Choosing moments to bound the energy of a C₁₄H₁₄ non-Kekulé diradical with one hexagon in the Hubbard model

The molecule is C₁₄H₁₄, with the SMILES [CH2]C=CC(=CC=C)c1cccc([CH2])c1. Its 14 carbons, numbered in that order, have one π orbital each, and the 14 bonds are 1–2–…–7, 8–9–10–11–12–13, 4–8, 8–14 and 12–14. The Hamiltonian is H = −t Σ hᵢⱼ + U Σ nᵢ↑nᵢ↓, where hᵢⱼ = Σσ (c†ᵢσ cⱼσ + h.c.) hops along a bond. Here t = 1 and U = 1.5, so energies are in units of t.

E₀ is the lowest energy of this finite lattice model with 14 π electrons. Which of nine families of constraints raise a lower bound on it most?

Bounds are rounded outwards (lower ones down, upper ones up), and in the table of candidates, shares between 1.5% and 2% are rounded down. Unless stated otherwise, gaps and percentages come from the printed numbers.

The Hückel levels are ±2.285, ±1.873, ±1.414, ±1.294, ±1.106, ±0.611 and 0 (twice), so 14 free electrons leave an open shell, with two in the two orbitals at 0, at a total of −17.17. With the interaction, the best determinant found, which breaks spin symmetry with |n↑ − n↓| up to 0.72, gives E₀ ≤ −12.259, and a matrix-product state of bond dimension 200 gives E₀ ≤ −12.749. Their difference, 0.490, serves as the correlation energy.

A ground state makes the matrix ⟨A†B⟩ positive semidefinite for A, B in any list of operators, and has ⟨A†(Σnᵢ − 14)⟩ = 0, so the least ⟨H⟩ under these conditions is a lower bound. The first list has 1, cᵢσ, nᵢ, nᵢ↑nᵢ↓, cᵢ↑cᵢ↓, the spins Sᵢ and their adjoints. Averaging over spin rotations, particle–hole conjugation and the symmetry (1↔7, 2↔6, 3↔5) leaves 287 unknown moments, and the bound is −17.167, which up to rounding is no better than dropping the interaction. No state has the optimal moments found. They make atom 2 empty, single and double with probabilities p₀ = 0.000, p₁ = 1.000 and p₂ = 0.000, for which Cauchy–Schwarz limits √(⟨h₁₂⟩² + ⟨h₂₃⟩²) to √(8p₁)(√p₀ + √p₂) = 0.00, yet they have √(1.616² + 1.117²) = 1.96.

At atom 4 the equations of motion are
  [c₄↑, H] = −c₃↑ − c₅↑ − c₈↑ + 1.5n₄↓c₄↑,
  [n₄↓c₄↑, H] = 1.5n₄↓c₄↑ − (n₄↓c₃↑ − S⁻₄c₃↓ + c†₃↓c₄↑c₄↓) − (n₄↓c₅↑ − S⁻₄c₅↓ + c†₅↓c₄↑c₄↓) − (n₄↓c₈↑ − S⁻₄c₈↓ + c†₈↓c₄↑c₄↓).
They suggest some of these nine candidates, each taken together with adjoints, spin-rotated images and i ↔ j:
- Hubbard operators: nᵢ↓cᵢ↑ on the 14 atoms
- bond hops: c†ᵢσ cⱼσ′ on the 14 bonds
- bond pairs: cᵢσ cⱼσ′ on the 14 bonds
- spin-dressed electrons: Sᶻᵢcⱼ↑ + S⁻ᵢcⱼ↓ on the 14 bonds
- charge-dressed electrons: nᵢcⱼ↑ on the 14 bonds
- electron triples: cᵢ↑cᵢ↓cⱼ↑ on the 14 bonds
- assisted hops: Σσ (nᵢ,−σ − ½)c†ᵢσ cⱼσ on the 14 bonds
- distant pairs: cᵢσ cₖσ′ on the 17 pairs i, k two bonds apart
- three-site density matrices: ρ ⪰ 0 on the 17 connected triples

Each round tries every candidate left. The table gives the share of the remaining gap that it closes, and the best is kept. A row ends when its family is kept. We stop after six rounds. Figures for sets whose bounds aren't printed use unrounded values.

candidate | round 1 | round 2 | round 3 | round 4 | round 5 | round 6
Hubbard operators | 87%
bond hops | 77% | 2% | 7% | 13% | 4% | 1.6%
bond pairs | 41% | 0% | 0% | 13% | 7%
spin-dressed electrons | 0% | 57%
charge-dressed electrons | 56% | 16% | 10% | 15%
electron triples | 0% | 0% | 0% | 1.8% | 0% | 0%
assisted hops | 39% | 0% | 0% | <0.1% | <0.1% | <0.1%
distant pairs | 0% | 0% | 2% | 0% | 0% | 7%
three-site density matrices | 68% | 20% | 18%

round | added | moments | largest block | seconds for the kept set | E₀ ≥ | gap/correlation energy
1 | Hubbard operators | 374 | 22 | 0.2 | −13.342 | 121%
2 | spin-dressed electrons | 696 | 44 | 0.5 | −13.003 | 52%
3 | three-site density matrices | 1092 | 44 | 2.4 | −12.957 | 42%
4 | charge-dressed electrons | 1530 | 66 | 5.4 | −12.926 | 36%
5 | bond pairs | 1624 | 66 | 5.8 | −12.914 | 34%
6 | distant pairs | 1930 | 66 | 6.8 | −12.902 | 31%

The spin-dressed electrons work together with the Hubbard operators: they raise the bound by under 0.001 in round 1, but by 0.339 in round 2. Once the Hubbard operators are in, the gain from bond hops falls from 3.414 to 0.013. Leaving one family out of the final set multiplies its gap by 1.49 (Hubbard operators), 2.2 (spin-dressed electrons), 1.23 (three-site density matrices), 1.06 (charge-dressed electrons), 1.16 (bond pairs) and 1.08 (distant pairs).

Here are some uncertified moments of the optima found, beside the symmetry-averaged trial state's. Spin correlations are left out where the energy needn't fix them yet.

moment | round 1 | round 2 | round 6 | trial state
⟨n₁↑n₁↓⟩ | 0.118 | 0.139 | 0.147 | 0.154
⟨n₂↑n₂↓⟩ | 0.179 | 0.183 | 0.188 | 0.192
⟨n₃↑n₃↓⟩ | 0.137 | 0.161 | 0.169 | 0.178
⟨n₄↑n₄↓⟩ | 0.177 | 0.193 | 0.195 | 0.205
⟨n₈↑n₈↓⟩ | 0.184 | 0.198 | 0.201 | 0.208
⟨n₉↑n₉↓⟩ | 0.154 | 0.177 | 0.179 | 0.193
⟨n₁₀↑n₁₀↓⟩ | 0.178 | 0.188 | 0.191 | 0.198
⟨h₁₂⟩ | 1.518 | 1.513 | 1.509 | 1.539
⟨h₂₃⟩ | 1.112 | 1.098 | 1.101 | 1.074
⟨h₃₄⟩ | 1.142 | 1.155 | 1.159 | 1.166
⟨h₄₈⟩ | 0.784 | 0.794 | 0.789 | 0.750
⟨h₈₉⟩ | 1.124 | 1.138 | 1.143 | 1.156
⟨h₈,₁₄⟩ | 1.226 | 1.231 | 1.232 | 1.244
⟨h₉,₁₀⟩ | 1.255 | 1.261 | 1.259 | 1.268
⟨S₁·S₂⟩ | – | −0.350 | −0.337 | −0.344
⟨S₂·S₃⟩ | – | −0.202 | −0.184 | −0.164
⟨S₃·S₄⟩ | – | −0.208 | −0.201 | −0.191
⟨S₄·S₈⟩ | – | −0.095 | −0.079 | −0.070
⟨S₈·S₉⟩ | – | −0.190 | −0.182 | −0.175
⟨S₈·S₁₄⟩ | – | −0.220 | −0.211 | −0.205

With the multipliers checked in interval arithmetic, the families kept give −12.902 ≤ E₀ ≤ −12.749. For other values of U, here is the bracket with the first list and Hubbard operators, and the share of it that one more family closes.

U | 1 | 2 | 4 | 8 | 16
E₀ ≤ | −13.768 | −11.539 | −7.921 | −4.513 | −2.349
E₀ ≥ | −14.473 | −12.337 | −9.296 | −5.970 | −3.334
bond hops | 0.2% | 4% | 5% | 4% | 2%
bond pairs | 0% | 0% | 0% | 0% | 0%
spin-dressed electrons | 31% | 57% | 54% | 55% | 58%
charge-dressed electrons | 8% | 17% | 20% | 19% | 16%
electron triples | 0% | 0% | 0% | 0% | 0%
assisted hops | 0% | 0% | 0% | 0% | 0%
distant pairs | 0% | 0% | 0% | 0% | 0%
three-site density matrices | 9% | 23% | 31% | 41% | 50%